Ground-state bootstrap of a Kerr oscillator with one-photon driving

A bosonic mode a has, with no cut-off on the number of quanta,
  H = a†²a² − a†a − 0.25(a† + a).
Bound its lowest eigenvalue E₀ on both sides.

Bounds, including derived ones, are rounded outwards (lower ones down, upper ones up). Widths come from the printed numbers.

Means are taken in a ground state, averaged over complex conjugation, so they are real. The equation of motion is
  [a, H] = 2a†a² − a − 0.25
For y(m, n) = ⟨a†ᵐaⁿ⟩, stationarity is the recursion
  2(m − n) y(m + 1, n + 1) + (m − n)(m + n − 2) y(m, n) + 0.25n y(m, n − 1) − 0.25m y(m − 1, n) = 0
Some of its first cases, as ⟨[O, H]⟩ = 0, are
  O = a: 2⟨a†a²⟩ − ⟨a⟩ − 0.25 = 0
  O = a²: 4⟨a†a³⟩ − 0.5⟨a⟩ = 0
  O = a†a²: 2⟨a†²a³⟩ + ⟨a†a²⟩ + 0.25⟨a²⟩ − 0.5⟨a†a⟩ = 0
  O = a³: 6⟨a†a⁴⟩ + 3⟨a³⟩ − 0.75⟨a²⟩ = 0
No operator lowers the ground energy, so ⟨O†[H, O]⟩ ≥ 0:
  O = a: −2⟨a†²a²⟩ + ⟨a†a⟩ + 0.25⟨a⟩ ≥ 0
  O = a†: 2⟨a†²a²⟩ + 3⟨a†a⟩ − 0.25⟨a⟩ − 1 ≥ 0
  O = a†a: 0.25⟨a⟩ ≥ 0
  O = a²: −4⟨a†³a³⟩ + 0.5⟨a†a²⟩ ≥ 0
  O = a†²: 4⟨a†³a³⟩ + 24⟨a†²a²⟩ − 0.5⟨a†a²⟩ + 24⟨a†a⟩ − ⟨a⟩ ≥ 0

For a short certificate, H equals −1.19 + v†Gv, where the positive pivots of G's Gaussian elimination show that it is a sum of squares:
  v = (a², a†a, a, a†, 1), G = [0.131, 0, −0.0715, 0, 0.036; 0, 0.869, 0.2175, −0.146, −0.995; −0.0715, 0.2175, 0.0956, −0.036, −0.271; 0, −0.146, −0.036, 0.0254, 0.167; 0.036, −0.995, −0.271, 0.167, 1.1646], pivots ≈ 0.13, 0.87, 0.0021, 7.3×10⁻⁴, 0.013
So E₀ ≥ −1.19.

By themselves, squares O†O with O above degree 2 add nothing, since their leading terms can't cancel. They count in the rows that impose both ⟨O†O⟩ ≥ 0 and ⟨O†[H, O]⟩ ≥ 0. The table has the least and greatest ⟨H⟩ that the constraints allow, for all O up to a degree, from exactly checked semidefinite duals. The width between them is relative to 0.534, the best upper bound's gain over the best coherent state, whose energy is about −0.631.

constraints | free moments | lower | upper | width | seconds
squares only | 8 | −1.1672 | none | — | 0.02
both, degree 2 | 7 | −1.1668 | −0.498 | 1.3 | 0.03
both, degree 3 | 10 | −1.165249955 | −1.165249946 | 1.7×10⁻⁸ | 0.07

A trial state with 70 oscillator states gives E₀ ≤ −1.165249953.

With ⟨H⟩ at most the trial state's energy, the constraints bound other means, beside uncertified values.

mean of | certified at degree 3 | an optimum with squares only
a†a | [1.04867, 1.04868] | 1.07
a†²a² | [0.17955, 0.17956] | 0.20
a† + a | [1.18449, 1.18450] | 1.20
a†² + a² | [0.31163, 0.31164] | 0.27

The best coherent state, rounded to a = 0.8, gives E₀ ≤ −0.630. On the Fock states |0⟩, |1⟩, |2⟩, |3⟩,
  H = [0, −0.25, 0, 0; −0.25, −1, −0.25√2, 0; 0, −0.25√2, 0, −0.25√3; 0, 0, −0.25√3, 3],
and the vector (0.21, 1, 0.32, 0.03) gives E₀ ≤ −1.16514. The ratio ⟨a†²a²⟩/⟨a†a⟩² is in [0.1632, 0.1633], so the number distribution is narrower than Poisson's.